16 s and d bosons between the U(5), O(6) and SU(3) limits: the lowest L = 6 level

In the interacting boson model of a nucleus, 16 bosons occupy one s and five d states. With n_d the number of d bosons, d̃_m = (−1)^m d_(−m) and T_k = [d† × d̃] coupled to rank k,
H = 30 n_d − Q·Q, Q = d†s + s†d̃ − 0.8 (√7/2) T₂,
in units of the quadrupole strength. Bound E, the lowest energy with angular momentum L = 6.

After allowing for any numerical error, bounds are rounded outwards (lower ones down, upper ones up), and gaps come from the printed numbers. In the pair matrices, diagonal elements are rounded down, and the others away from zero.

Q = 0.2 Q′ + 0.8 Q″ mixes generators of O(6) and SU(3), so Q·Q = 0.2 Q′·Q′ + 0.8 Q″·Q″ − 0.28 T₂·T₂. In the labels σ of O(6) and τ of O(5), Q′·Q′ = σ(σ + 4) − τ(τ + 3), while Q″·Q″ = C/2 − 3L(L + 1)/8 with the SU(3) Casimir C = λ² + μ² + λμ + 3λ + 3μ, and T₂·T₂ = [4n_d(n_d + 5) − 4τ(τ + 3) + L(L + 1)]/14. So at L = 6, H = f − 0.2 σ(σ + 4) − 0.4 C, with f = 30.4 n_d + 0.08 n_d² + 0.12 τ(τ + 3) + 13.44, and E is at least the sum of the parts' minima. This L allows τ = 3, 4, 5, 6, 7, … with n_d = τ, τ + 2, …, and f is least at n_d = 3, τ = 3. With σ ≤ 16 and C ≤ 32·35 (at λ = 32, μ = 0), E ≥ 107.52 − 64 − 448 ≥ −404.48. The first two parts both conserve τ, and together are tridiagonal in n_d, since σ(σ + 4) = 16·20 − P†P with P = d̃·d̃ − s². At τ = 3 the diagonal is (74.72, 132, 193.12, 258.08, 326.88, 399.52, 476) and the off-diagonal −0.2·(√3432, √5720, √6480, √5712, √3800, √1512), with no eigenvalue below 72.34. Next, τ = 4 has none below 99.78, τ = 5 none below 128.10 and τ = 6 none below 157.27, nor do the remaining τ. So E ≥ 72.34 − 448 ≥ −375.66.

H is also a sum over 120 pairs, once one-body terms are shared among 15 partners. On the pair states (s², d²) of spin 0, (sd, d²) of spin 2 and d² of spin 4, the pair Hamiltonian, rounded so that its lowest eigenvalues can only fall, is [−0.6667, −4.4722; −4.4722, 1.4773], [−0.4747, 2.9934; 2.9934, 4.1973] and 3.0773, with lowest eigenvalues ≥ −4.1936, −1.9358 and 3.0773. So E ≥ 120·(−4.1936) ≥ −503.24. Fixing ⟨L·L⟩ = 42 gives −271.07. That optimum is no state, since its unrounded moments give ⟨|d†s − s†d̃|²⟩ ≈ −243 and ⟨T₃·T₃⟩ ≈ −27.

Squares of one-body operators can't be negative, so they can be subtracted from H first, as can any multiple of L·L − 42, which vanishes in this sector. The best choice, rounded, is O₁†·O₁ + 0.582 (L·L − 42), with O₁ = −0.35 d†s + 0.51 s†d̃ + 0.12 (√7/2) T₂. The pair matrices become [−0.5447, −3.6739; −3.6739, 8.1109], [−0.9463, 2.9575; 2.9575, 7.4001] and −1.8931, with lowest eigenvalues ≥ −1.8939, −1.8881 and −1.8931. So E ≥ 120·(−1.8939) ≥ −227.27. Unrounded, the bound is −226.91. Reoptimized, it falls to −237.93 without the squares of rank 2, while any other one kind can be left out to these digits.

The lowest L = 6 states of the three symmetry limits, and diagonalization (714 states), give upper bounds. The relaxations' moments are uncertified.
source | bound on E | ⟨n_d⟩ | ⟨n_d²⟩ | ⟨Q·Q⟩
U(5) vibrator | ≤ −61.27 | 3.00 | 9.00 | 151.28
O(6) γ-soft rotor | ≤ −103.76 | 7.59 | 61.48 | 331.41
SU(3) rotor | ≤ −158.91 | 10.55 | 114.82 | 475.37
diagonalization | ≤ −218.61 | 7.17 | 55.29 | 433.86
with squares (20 ms) | ≥ −226.91 | 6.63 | 55.40 | 425.84
pairs and L·L (20 ms) | ≥ −271.07 | 4.82 | 77.04 | 415.52
So −226.91 ≤ E ≤ −218.61, with the lower bound from the unrounded squares, which aren't printed. Relative to the quadrupole energy 433.86, the gaps are 43% for the separate Casimirs, 36% for the tridiagonal bound, 12% for pairs with ⟨L·L⟩ fixed and 1.9% with squares. Those last two fix only the mean of L·L, and mixing 7/176 of the true L = 32 level into the L = 0 one meets that at the energy (7/176)·369.28 + (169/176)·(−246.82) ≈ −222.32, which no positivity condition could exclude.

Two lower bounds and the upper bound, for even L up to 8:
L | tridiagonal | with squares | E ≤
0 | −465.87 | −251.33 | −246.82
2 | −439.32 | −247.84 | −242.72
4 | −409.24 | −239.71 | −233.25
6 | −375.66 | −226.91 | −218.61
8 | −338.62 | −209.45 | −198.99
E(2) − E(0) lies between −1.02 and 8.61, so these bounds don't order the two.